Bottom of the lowest band, from local energies, in a hexagonal lattice with space group P3̄

A particle in the infinite continuum has H = −∇² + V, where

V = 0.4 C₁ − 0.3 C₂
C₁ = cos(x + z) + cos(y − z) + cos(x − y − z)
C₂ = cos(2x − y + z) + cos(x − 2y − z) + cos(x + y − z)

The coordinates are the phases bᵢ·r of the cell's reciprocal basis, so ∇² = ∂x² + ∂x∂y + ∂y² + 0.5∂z², with energies in units of ħ²b₁²/2m. Reciprocal vectors G = (h, j, l) have integer entries, and |G|² = h² + hj + j² + 0.5l². Bound the least energy E₀, which is measured from V's mean.

Bounds and percentage ranges are rounded outwards (lower limits down, upper ones up). Percentages come from the printed numbers.

Term by term V ≥ −(0.4×3 + 0.3×3) = −2.1, and subdividing the cell proves V ≥ v = −1.83. To improve on E₀ ≥ −1.83, write H = (∇ + ∇S)†·(∇ + ∇S) + ε, with S real and periodic. Here ε = V + ∇²S − |∇S|² is the local energy of exp(−S). The first term is nonnegative and annihilates exp(−S), so min ε ≤ E₀ ≤ max ε (Barta).

Build S from C₁ and C₂. Each symmetrized wave C below has −∇²C = tC, so its coefficient in ∇Cᵢ·∇Cⱼ is that in CᵢCⱼ times (tᵢ + tⱼ − t)/2.

wave | t | size at most
C₁ | 1.5 | 3
C₂ | 3.5 | 3
C₃ = cos x + cos y + cos(x − y) | 1 | 3
C₄ = cos(2x − y) + cos(x − 2y) + cos(x + y) | 3 | 3
C₅ = cos(x + 2z) + cos(y − 2z) + cos(x − y − 2z) | 3 | 3
C₆ = cos(x − 2z) + cos(y + 2z) + cos(x − y + 2z) | 3 | 3
C₇ = cos 2x + cos 2y + cos(2x − 2y) | 4 | 3
C₈ = cos(2x − y − 2z) + cos(x − 2y + 2z) + cos(x + y + 2z) | 5 | 3
C₉ = cos(2x + 2z) + cos(2y − 2z) + cos(2x − 2y − 2z) | 6 | 3
C₁₀ = cos(2x − 2z) + cos(2y + 2z) + cos(2x − 2y + 2z) | 6 | 3
C₁₁ = cos(3x − 2y) + cos(2x + y) + cos(x − 3y) | 7 | 3
C₁₂ = cos 3x + cos 3y + cos(3x − 3y) | 9 | 3
C₁₃ = cos(3x − y + 2z) + cos(2x − 3y − 2z) + cos(x + 2y − 2z) | 9 | 3
C₁₄ = cos(4x − 2y + 2z) + cos(2x − 4y − 2z) + cos(2x + 2y − 2z) | 14 | 3

C₁² = 3/2 + C₄ + C₆ + (1/2) C₉, so |∇C₁|² = 9/4 − (3/4) C₉
C₁C₂ = (1/2) C₃ + (1/2) C₅ + (1/2) C₇ + (1/2) C₁₀ + (1/2) C₁₁ + (1/2) C₁₃, so ∇C₁·∇C₂ = C₃ + (1/2) C₅ + (1/4) C₇ − (1/4) C₁₀ − (1/2) C₁₁ − C₁₃
C₂² = 3/2 + C₈ + C₁₂ + (1/2) C₁₄, so |∇C₂|² = 21/4 + C₈ − C₁₂ − (7/4) C₁₄

For S = s₁C₁ + s₂C₂, ε has mean −2.25 s₁² − 5.25 s₂², and its terms include C₁ times 0.4 − 1.5 s₁ and C₂ times −0.3 − 3.5 s₂.

The coefficients 4/15 and −3/35 would make ∇²S cancel V. Tuned for a term-by-term estimate, S = 0.26 C₁ − 0.085 C₂ gives
ε = −0.19003125 + 0.01 C₁ − 0.0025 C₂ + 0.0442 C₃ + 0.0221 C₅ + 0.01105 C₇ − 0.007225 C₈ + 0.0507 C₉ − 0.01105 C₁₀ − 0.0221 C₁₁ + 0.007225 C₁₂ − 0.0442 C₁₃ + 0.01264375 C₁₄.
The waves add up to at most 0.7350 in size, so E₀ ≥ −0.926.

Tuned for the true minimum, S = 0.23 C₁ − 0.073 C₂ gives
ε = −0.14700225 + 0.055 C₁ − 0.0445 C₂ + 0.03358 C₃ + 0.01679 C₅ + 0.008395 C₇ − 0.005329 C₈ + 0.039675 C₉ − 0.008395 C₁₀ − 0.01679 C₁₁ + 0.005329 C₁₂ − 0.03358 C₁₃ + 0.00932575 C₁₄.
At (π, π/2, 0), ε ≈ −0.407, and subdivision proves −0.444 ≤ ε ≤ 0.26 everywhere.

Since min ε is concave in S, it can be maximized numerically, and then proved by subdivision. The listed waves join S in order of their terms' sizes in the last ε above. The shortfall is measured from the upper end of −0.2002 ≤ E₀ ≤ −0.2001, which Ritz's method and a Schur complement give in 472 fully symmetric functions (the ground state is positive, so it has that symmetry).

waves in S | rounded coefficients of C₁, C₂ | E₀ ≥ | relative shortfall | time
C₁ and C₂ | 0.23, −0.073 | −0.444 | 122% | 60 ms
+ C₃, C₉ | 0.25, −0.069 | −0.370 | 85% | 0.2 s
+ C₅, C₁₁, C₁₃ | 0.25, −0.081 | −0.298 | 49% | 0.5 s
+ C₄, C₆, C₇, C₈, C₁₀, C₁₂, C₁₄ | 0.25, −0.079 | −0.266 | 33% | 4.4 s
+ 14 more from the previous row's ε | 0.26, −0.081 | −0.219 | 9.4% | 1.3 s

Second-order perturbation theory gives −0.4²×(3/2)/1.5 − 0.3²×(3/2)/3.5 ≈ −0.19857, which is provably too high, by 0.76% to 0.82% of |E₀|.

Scale V by λ, and compare the first row's bound and relative shortfall with those of the Schur complement on the 11 functions of least t, which lowers λV among the rest to a floor proved afresh for each λ. Barta's bounds use the unrounded coefficients.

λ | E₀ at most | floor of λV | rounded coefficients in S | Barta | Schur
0.25 | −0.0124071 | −0.457 | 0.066, −0.021 | −0.0314 (153%) | −0.0124087 (0.013%)
1 | −0.2001 | −1.83 | 0.23, −0.073 | −0.444 (122%) | −0.2025 (1.2%)
4 | −2.92 | −7.3 | 0.55, −0.19 | −3.79 (30%) | −4.36 (49%)
16 | −19.7 | −29.2 | 1.0, −0.48 | −21.4 (8.6%) | −29.7 (51%)

Barta's bound is the higher only at λ = 4 and 16.